A four-state model of the P–H spin correlation in PH₂⁺, bounded by hand

PH₂⁺ lies in the yz plane, with z pointing from P along the bisector of its two equal bonds. It has P–H = 1.44 Å and ∠HPH = 92°. Take the Coulomb Hamiltonian Ĥ of 6 electrons (10 more are frozen) in 6 orbitals: 4a₁² 2b₂² 5a₁² of Hartree–Fock (RHF) in cc-pVDZ, and the 3 virtual combinations closest to the STO-3G space. A is the P–H spin correlation, the scalar product of the valence spins on the two atoms, averaged over the 2 such bonds. Atomic orbitals are the valence STO-3G functions, projected on the active orbitals and Löwdin-orthogonalized.

Keep only the RHF determinant Φ and the normalized parts 5a₁² → 2b₁² of ĤΦ, 2b₂² → 3b₂² of AΦ and 2b₂ 5a₁ → 3b₂ 6a₁ of ĤΦ. In that order, rounding defines a finite model. With rows separated by semicolons, the energy above Φ's, in 0.01 Eh, is
H = [0, 4, 9, 9; 4, 32, 0, 0; 9, 0, 115, −4; 9, 0, −4, 121],
and A = −0.3737 + 0.01B, with
B = [0, 0, 19, 10; 0, 3, 0, 0; 19, 0, 0, −10; 10, 0, −10, 14].
Enclose ⟨B⟩ in the lowest eigenvector ψ of H, whose eigenvalue is E₀. Bounds are rounded outwards.

The bounds on s² and 2sΔ, and the second proof's energy U, are rounded up before they are used. Widths and the percentage come from the printed numbers.

Without its first row and column, H has Gershgorin discs that start at 32, 115 − 4 = 111 and 121 − 4 = 117. By interlacing, its second eigenvalue is at least β = 32. The discs of B give −29 ≤ B ≤ 34. A trial vector with mean energy U and variance σ² is within an angle of ψ whose sine s obeys s² ≤ σ²/(σ² + (β − U)²). If B has mean b and variance Δ² in it, splitting ψ along and across it gives b − 2sΔ − s²(b + 29) ≤ ⟨B⟩ ≤ b + 2sΔ + s²(34 − b).

Φ itself has U = b = 0, σ² = 4² + 9² + 9² = 178 and Δ² = 19² + 10² = 461. So s² ≤ 178/(178 + 32²) ≈ 0.149, 2sΔ ≤ 16.6, and ⟨B⟩ lies in [−21, 22].

First-order perturbation theory gives (1, −4/32, −9/115, −9/121), and 20 times that rounds to v = (20, −2, −2, −1). Then v·v = 409, Hv = (−35, 16, −46, 67) and Bv = (−48, −6, 390, 206), so U = −707/409 ≈ −1.7286, σ² = 8086/409 − U² ≈ 16.782, b = −1934/409 ≈ −4.729 and Δ² = 196876/409 − b² ≈ 459.0. So s² ≤ 16.782/(16.782 + 33.729²) ≈ 0.0146, 2sΔ ≤ 5.18, and ⟨B⟩ lies in [−11, 2].

Correcting each entry but the first by its residual over H_ii − U gives (20, −2 − 12.5/33.7, −2 + 49.5/116.7, −1 − 65.3/122.7), and 5 times that rounds to v = (100, −12, −8, −8). Then v·v = 10272, Hv = (−192, 16, 12, −36) and Bv = (−232, −36, 1980, 968), so U = −19200/10272 ≈ −1.869159, σ² = 38560/10272 − U² ≈ 0.26014, b = −46352/10272 ≈ −4.512 and Δ² = 4912544/10272 − b² ≈ 457.9. So s² ≤ 0.26014/(0.26014 + 33.869²) ≈ 0.000227, 2sΔ ≤ 0.645, and ⟨B⟩ lies in [−5.2, −3.8].

A second proof needs no gap. If H + λB − L is positive, its mean in ψ gives λ⟨B⟩ ≥ L − E₀ ≥ L − U, with U = −1.8691 from the last v. Each L is just under the lowest eigenvalue of H + λB, found numerically, at the best of 12 round λ of each sign. For λ = 0.02 and L = −1.9615 that matrix is [1.9615, 4, 9.38, 9.2; 4, 34.0215, 0, 0; 9.38, 0, 116.9615, −4.2; 9.2, 0, −4.2, 123.2415]. Eliminating from the last row up, exactly but shown rounded, leaves [1.27472, 4, 9.69353; 4, 34.0215, 0; 9.69353, 0, 116.81837], then [0.47035, 4; 4, 34.0215], and finally 0.47035 − 4²/34.0215 ≈ 6×10⁻⁵. All pivots are positive, so ⟨B⟩ ≥ (−1.9615 + 1.8691)/0.02 = −4.62.

For λ = −0.02 and L = −1.7845 that matrix is [1.7845, 4, 8.62, 8.8; 4, 33.7245, 0, 0; 8.62, 0, 116.7845, −3.8; 8.8, 0, −3.8, 122.5045]. Eliminating from the last row up, exactly but shown rounded, leaves [1.15236, 4, 8.89297; 4, 33.7245, 0; 8.89297, 0, 116.66663], then [0.47449, 4; 4, 33.7245], and finally 0.47449 − 4²/33.7245 ≈ 6×10⁻⁵. All pivots are positive, so ⟨B⟩ ≤ (−1.7845 + 1.8691)/(−0.02) = −4.23.

The second proof's interval is 3.6 times narrower than the first proof's best. Together they put ⟨B⟩ in [−4.62, −4.23], and this model's ⟨A⟩ in [−0.4199, −0.416]. Diagonalization (uncertified) gives E₀ = −1.8714, a second eigenvalue of 32.5 against β = 32, and ⟨B⟩ = −4.425, of whose size the width is 8.8%. With all ¹A₁ states of these orbitals, ⟨A⟩ would be −0.462; the bounds cover neither the truncation nor the rounding.